A lower bound on the ²D energy of Te⁴⁷⁺, starting from three moments of the distance between electrons

In Te⁴⁷⁺, N = 5 electrons move around a fixed nucleus of charge Z = 52. In atomic units their nonrelativistic Hamiltonian is H = Σ h_i + Σ 1/r_ij, with h = −½∇² − Z/r and the second sum over the 10 pairs. We bound E, the lowest energy with total spin S = 1/2, orbital angular momentum L = 2 and even parity, in the continuum and not just in a basis set. H conserves those and the z components of S and L, so we fix them all. States and levels of H always mean those of this sector. Working is shown rounded, but the final bounds have been verified in interval arithmetic from the exact integrals. Bounds on E are rounded outwards, and the windows between them come from the printed numbers. Some other working uses unrounded values, so its last digits may not match, and a number printed as zero may only be small.

Shells and pairs
The levels of h are −Z²/2n², which is −1352 for the K shell (1s) and −338 for the L shell (2s and 2p). Call everything orthogonal to them external, or X. There h ≥ −Z²/18 = −150.2. The lowest occupation of the shells is K²L³, with a one-electron energy of −(11/8)Z² = −3718. Its only ²D term comes from the configuration 1s² 2s 2p².

The mean of any function of r₁₂ in a pair state is a combination of the direct and exchange radial integrals F^k and G^k of its k-th Legendre component. For Z = 1 these are:
integral | r₁₂ | 1/r₁₂ | 1/r₁₂²
F⁰(1s,1s) | 35/16 | 5/8 | 2/3
F⁰(1s,2s) | 1007/162 | 17/81 | 0.09007
G⁰(1s,2s) | −896/19683 | 16/729 | 512/10935
F⁰(1s,2p) | 2549/486 | 59/243 | 0.08833
G¹(1s,2p) | −896/2187 | 112/2187 | 256/3645
F⁰(2s,2s) | 2167/256 | 77/512 | 4/105
F⁰(2s,2p) | 2001/256 | 83/512 | 17/420
G¹(2s,2p) | −837/256 | 45/512 | 3/56
F⁰(2p,2p) | 1815/256 | 93/512 | 11/210
F²(2p,2p) | −165/256 | 45/512 | 2/21

They scale as 1/Z, Z and Z². Here are the pair states at Z = 52, with the mean number of pairs that the ²D term has in each.
pair | number | integrals | ⟨r₁₂⟩ | ⟨1/r₁₂⟩ | ⟨1/r₁₂²⟩
1s² ¹S | 1 | F⁰ | 0.04207 | 32.50 | 1803
1s2s ¹S | 1/2 | F⁰ + G⁰ | 0.1187 | 12.05 | 370.1
1s2s ³S | 3/2 | F⁰ − G⁰ | 0.1204 | 9.772 | 116.9
1s2p ¹P° | 1 | F⁰ + (1/3)G¹ | 0.09824 | 13.51 | 302.1
1s2p ³P° | 3 | F⁰ − (1/3)G¹ | 0.1035 | 11.74 | 175.5
2s² ¹S | 0 | F⁰ | 0.1628 | 7.820 | 103.0
2s2p ¹P° | 1/2 | F⁰ + (1/3)G¹ | 0.1294 | 9.953 | 157.7
2s2p ³P° | 3/2 | F⁰ − (1/3)G¹ | 0.1713 | 6.906 | 61.16
2p² ¹S | 0 | F⁰ + (2/5)F² | 0.1314 | 11.27 | 244.6
2p² ³P | 0 | F⁰ − (1/5)F² | 0.1388 | 8.531 | 90.13
2p² ¹D | 1 | F⁰ + (1/25)F² | 0.1358 | 9.628 | 151.9
The pairs 2s² ¹S and 2p² ¹S have the same symmetry. The element between them, −G¹(2s,2p)/√3, is 0.03630 for r₁₂ and −2.639 for 1/r₁₂.

The upper bound
Summed over the pairs, the repulsion is 32.50 + (1/2)·12.05 + (3/2)·9.772 + 13.51 + 3·11.74 + (1/2)·9.953 + (3/2)·6.906 + 9.628 = 126.9, so the hydrogenic state has the energy −3591.1. With Z − q in place of Z in its orbitals, it has −(11/8)(Z² − q²) + 2.440(Z − q). That is least at q = 0.887, and gives E ≤ −3592.2. Hydrogenic orbitals with the separate charges 51.6 for 1s, 50.6 for 2s and 49.7 for 2p, made orthogonal in order of n, give E ≤ −3592.9.

A first lower bound
Bazley's inequality says that 1/r₁₂ ≥ Π(Π r₁₂ Π)⁻¹Π for any projector Π on pair states. For each pair we may choose Π according to where the other electrons are, since that commutes with everything that acts on the pair. Take Π to project on the KK, KL or LL pair states, whichever makes the number of K electrons 2. The resulting Hamiltonian conserves the occupation of the shells. With two K electrons, each pair within the K and L shells keeps a repulsion of 1/⟨r₁₂⟩. The exception is 2s² ¹S with 2p² ¹S, whose 2 × 2 matrix has to be inverted. That gives them 6.546 and 8.111, with −1.809 between them. All other pairs keep nothing.

In K²L³ the repulsion kept is 23.77 + (1/2)·8.427 + (3/2)·8.305 + 10.18 + 3·9.663 + (1/2)·7.731 + (3/2)·5.839 + 7.361 = 99.6, which gives an energy of −3618.4. In K²L²X, the K and L electrons must have spin 0 or 1. Of such terms, 1s² 2s² with 1s² 2p² ¹S keeps the least repulsion, 23.77 + 8.427 + 3·8.305 + 6.546 = 63.7 in 1s² 2s², likewise 71.1 in 1s² 2p², and −1.8 between them. The lower eigenvalue of that matrix is 63.2. In the same way, each other occupation that occurs in the sector has a floor under its energy.
occupation | one-electron energy ≥ | lowest term | repulsion kept | floor
K²L²X | −3530.2 | 1s² 2s² with 1s² 2p² ¹S | 63.2 | −3467.0
K²LX² | −3342.4 | 1s² 2s ²S | 40.4 | −3302.0
KL⁴ | −2704.0 | – | 0 | −2704.0
KL³X | −2516.2 | – | 0 | −2516.2
KL²X² | −2328.4 | – | 0 | −2328.4
L⁵ | −1690.0 | – | 0 | −1690.0
L⁴X | −1502.2 | – | 0 | −1502.2
L³X² | −1314.4 | – | 0 | −1314.4
Of the remaining occupations that symmetry doesn't rule out, K²X³ has the lowest floor, −3130.9.
Every floor is higher, so E ≥ −3618.5.

Spending the spare energy
The other occupations have energy to spare, and we can trade it for more repulsion in the lowest one. Write V = 1/r₁₂, W = Π(Π r₁₂ Π)⁻¹Π and Q = 1 − Π. Bazley's inequality loses Δ = ΠVΠ − W. For any operator Y, expanding (1 − r₁₂Y)†V(1 − r₁₂Y) ≥ 0 gives V ≥ Y + Y† − Y†r₁₂Y. With Y = (1 − τ)W + τVΠ, that is V ≥ ΠVΠ − (1 − τ)²Δ + τ(QVΠ + ΠVQ). The last term takes the pair out of Π, and we remove it by completing a square with any κ > 0:
V ≥ ΠVΠ − (1 − τ)²Δ − τ²σ²/κ − κQ, where σ² = ΠV²Π − (ΠVΠ)².
The best τ is Δκ/(Δκ + σ²), which recovers τΔ. In return, a pair that is outside Π now attracts with strength κ. We use this only where the other electrons' shells are those of K²L³ less a pair in Π, with its own κ and τ for KK, KL and LL pairs, and keep Bazley's inequality elsewhere.

For example, 1s2p ³P° has Δ = 11.74 − 1/0.1035 = 2.07 and σ² = 175.5 − 11.74² = 37.8. For small κ a class of pairs recovers about κΔ²/σ². Q can be divided as well. Let a pair with both electrons external pay κ′ in place of κ. If σ′² is the share of σ² that comes from such states, then σ²/κ becomes (σ² − σ′²)/κ + σ′²/κ′. Finding σ′² takes further exact integrals, beyond the three moments. Summed over the pairs:
pairs | Δ | σ² | σ′² | Δ²/σ²
KK | 8.73 | 746 | 518 | 0.10
KL | 13.6 | 377 | 140 | 0.49
LL | 4.98 | 109 | 58.5 | 0.23

Each other occupation pays for every pair whose removal leaves the same shells as removing a pair from K²L³. Its spare energy, the height of its floor above −3618.4, has to cover both that payment and the gain in the bound.
occupation | spare energy | payment
K²L²X | 151.4 | 2κ_KL + 2κ_LL
K²LX² | 316.4 | κ′_LL
KL⁴ | 914.4 | 4κ_KK + 6κ_KL
KL³X | 1102 | κ_KK + 3κ_KL
KL²X² | 1290 | κ′_KL
L⁵ | 1928 | 10κ_KK
L⁴X | 2116 | 4κ_KK
L³X² | 2304 | κ′_KK

The occupation with the least to spare for each payment is K²L²X. A unit of its spare energy buys at first 0.49/2 = 0.24 from KL pairs or 0.23/2 = 0.11 from LL pairs, if κ′ = κ. It pays nothing for KK pairs, so only the other occupations limit κ_KK. We optimize the prices in several forms, to two digits, and note which occupation has the least left over.
form | κ_KK | κ_KL | κ_LL | κ′_KK | κ′_KL | κ′_LL | least left over | gain
all equal | 34 | 34 | 34 | 34 | 34 | 34 | K²L²X | 13.0
only KK pairs | 190 | 0 | 0 | 190 | 0 | 0 | L⁵ | 6.0
only KK and KL pairs | 120 | 68 | 0 | 120 | 68 | 0 | K²L²X | 14.7
only KK and LL pairs | 190 | 0 | 70 | 190 | 0 | 70 | K²L²X | 9.8
κ′ = κ in each class | 150 | 44 | 23 | 150 | 44 | 23 | K²L²X | 16.4
all free | 150 | 45 | 20 | 2200 | 1200 | 290 | K²L²X | 20.2

The proof
KK pairs: σ²/κ is 228/150 + 518/2200 = 1.76, so take τ = 0.83 ≈ 8.73/(8.73 + 1.76). The loss is 0.17²·8.73 + 0.83²·1.76 = 1.46.
KL pairs: σ²/κ is 238/45 + 140/1200 = 5.40, so take τ = 0.72 ≈ 13.6/(13.6 + 5.40). The loss is 0.28²·13.6 + 0.72²·5.40 = 3.86.
LL pairs: σ²/κ is 50.2/20 + 58.5/290 = 2.71, so take τ = 0.65 ≈ 4.98/(4.98 + 2.71). The loss is 0.35²·4.98 + 0.65²·2.71 = 1.76.
So K²L³ keeps a repulsion of 126.9 − 7.1 = 119.8, for an energy of −3598.2. After paying, the lowest other floors are −3467.0 − 2·45 − 2·20 = −3597.0 for K²L²X, −3302.0 − 290 = −3592.0 for K²LX² and −2704.0 − 4·150 − 6·45 = −3574.0 for KL⁴.

Result
−3598.3 ≤ E ≤ −3592.9. The window of 5.4 is 4.3% of the hydrogenic state's repulsion, where Bazley's inequality alone left 25.6.